Ground-state phase diagram of the Ising model on the Cairo pentagonal lattice

The infinite Cairo pentagonal lattice has sites (0,0), (4,4) of type A and (1,−3), (−3,−1), (3,1), (−1,3) of type B, repeated with periods (8,0) and (0,8), with metric R² = x² + y². Each site has a spin σ = ±1, and H = Σ J σᵢσⱼ, counting each pair once, with couplings labelled by symmetry class.

class | R² | example | pairs per site
1 | 8 | (5,−1) to (3,1), B–B | 1/3
2 | 10 | (0,0) to (3,1), A–B | 4/3
3 | 20 | (3,1) to (−1,3), B–B | 4/3
5 | 32 | (0,0) to (4,4), A–A | 2/3

Bound the ground-state energy per site, E₀, for all real J₁, J₂, J₃ and J₅.

With spatial averages C = ⟨σᵢσⱼ⟩, the energy per site is E = (1/3)J₁C₁ + (4/3)J₂C₂ + (4/3)J₃C₃ + (2/3)J₅C₅. An inequality that holds in every state of a small cluster can be averaged over all the cluster's symmetry images. That makes it a linear constraint on these moments in any configuration, periodic or not. Below, a, b, c, … are the values on a cluster's sites, in order, and brackets give the classes of their pairs.

On the triangle a (0,0), b (3,1), c (4,4) [ab, bc in class 2; ac in 5], ⟨(a−b+c)²⟩ = 3 − 4C₂ + 2C₅ ≥ 1, as the sum is odd, so L₁ = 1 − 2C₂ + C₅ ≥ 0.
On the right triangle a (0,0), b (3,1), c (−1,3) [ab, ac in 2; bc in 3], (b+c−a)² ≥ 1 gives L₂ = 1 − 2C₂ + C₃ ≥ 0.
On the sites of L₁, (a+b+c)² ≥ 1 gives L₃ = 1 + 2C₂ + C₅ ≥ 0.
On the sites of L₂, (a+b+c)² ≥ 1 gives L₄ = 1 + 2C₂ + C₃ ≥ 0.
On (3,1), (−1,3), (1,5) [bc in 1; ab, ac in 3], (b+c−a)² ≥ 1 gives L₅ = 1 + C₁ − 2C₃ ≥ 0.
On the sites of L₅, (a+b+c)² ≥ 1 gives L₆ = 1 + C₁ + 2C₃ ≥ 0.
On a (0,0), b (−1,3), c (1,5), d (4,4) [bc in 1; ab, cd in 2; da in 5], one of a = b, b ≠ c, c = d, d = a must fail. Their failure rates obey 2(1 − C₂)/2 + (1 + C₁)/2 + (1 − C₅)/2 ≥ 1, or L₇ = 2 + C₁ − 2C₂ − C₅ ≥ 0.
On a (4,4), b (0,0), c (−1,3), d (1,5) [cd in 1; bc, da in 2; ab in 5], one of a = b, b ≠ c, c ≠ d, d ≠ a must fail. Their failure rates obey (1 − C₅)/2 + 2(1 + C₂)/2 + (1 + C₁)/2 ≥ 1, or L₈ = 2 + C₁ + 2C₂ − C₅ ≥ 0.

These, with the obvious 1 − C₁ ≥ 0 and 1 − C₅ ≥ 0, enclose a polytope with 11 vertices. As E is linear, its least value at a vertex bounds E₀ from below.

vertex | k with Lₖ = 0 | C₁ | C₂ | C₃ | C₅ | E
I | 1, 2, 5, 7 | 1 | 1 | 1 | 1 | (J₁ + 4J₂ + 4J₃ + 2J₅)/3
II | 1, 3, 5 | 1 | 0 | 1 | −1 | (J₁ + 4J₃ − 2J₅)/3
III | 2, 4, 6 | 1 | 0 | −1 | 1 | (J₁ − 4J₃ + 2J₅)/3
IV | 1, 2, 3, 4, 6 | 1 | 0 | −1 | −1 | (J₁ − 4J₃ − 2J₅)/3
V | 3, 4, 5, 8 | 1 | −1 | 1 | 1 | (J₁ − 4J₂ + 4J₃ + 2J₅)/3
VI | 5, 6, 7, 8 | −1 | 0 | 0 | 1 | (2J₅ − J₁)/3
VII | 1, 3, 5, 6 | −1 | 0 | 0 | −1 | (−J₁ − 2J₅)/3
VIII | 1, 2, 5, 6, 7 | −1 | 1/2 | 0 | 0 | (2J₂ − J₁)/3
IX | 3, 4, 5, 6, 8 | −1 | −1/2 | 0 | 0 | (−J₁ − 2J₂)/3
X | 2, 6, 7 | −1/3 | 1/3 | −1/3 | 1 | (4J₂ + 6J₅ − J₁ − 4J₃)/9
XI | 4, 6, 8 | −1/3 | −1/3 | −1/3 | 1 | (6J₅ − J₁ − 4J₂ − 4J₃)/9

Periodic structures realize these:
I: σ = +1 everywhere.
II: σ = −1 only where x ≡ 4 mod 8 (6-site cell).
III: σ = +1 only where x + y ≡ 2 mod 4 (6-site cell).
IV: σ = −1 only where x ≡ 0, 1, 7 mod 8 (6-site cell).
V: σ = +1 on type A and σ = −1 on type B.
VI: σ = −1 only where x ≡ 3 mod 4 (6-site cell).
VII: σ = −1 only where x ≡ 0, 1, 3 mod 8 (6-site cell).
VIII: σ = +1 only at (−3,−1), (3,1), (7,3), (4,4), (1,5), with periods (8,8), (8,−8) (12-site cell).
IX: σ = −1 only at (5,−1), (0,0), (−5,1), (−1,3), (7,3), (4,4), with periods (8,8), (8,−8) (12-site cell).
X: σ = −1 only where y ≡ 1 mod 6 (18-site cell).
XI: σ = −1 only where y ≡ 1, 3 mod 6 (18-site cell).

As all 11 are realized, the bound is always exact. A realized vertex is a ground state wherever no adjacent vertex (in brackets) is lower, for example:
IX: J₁ + J₂ ≥ 2J₃ + J₅ (IV), J₁ + 2J₃ + J₅ ≥ J₂ (V), J₂ + J₅ ≥ 0 (VI), J₂ ≥ J₅ (VII), J₁ + J₂ + 3J₅ ≥ 2J₃ (XI).
X: J₁ + 2J₂ + 4J₃ ≥ 0 (I), J₁ ≥ J₂ + 2J₃ (III), 2J₃ ≥ J₁ + 2J₂ (VI), J₂ + 2J₃ ≥ J₁ + 3J₅ (VIII).
XI: J₁ + J₂ ≥ 2J₃ (III), J₁ + 4J₃ ≥ 2J₂ (V), 2J₂ + 2J₃ ≥ J₁ (VI), 2J₃ ≥ J₁ + J₂ + 3J₅ (IX).

The last table starts from the box in which each moment has its own range, and admits the Lₖ by cluster size. It counts the region's vertices and those that a structure realizes. The searches whose results were kept took 0.4 s.

inequalities | vertices | realized | relative volume
none | 16 | 2 | 5.76
up to 3 sites | 10 | 8 | 1.02
up to 4 sites | 11 | 11 | 1.00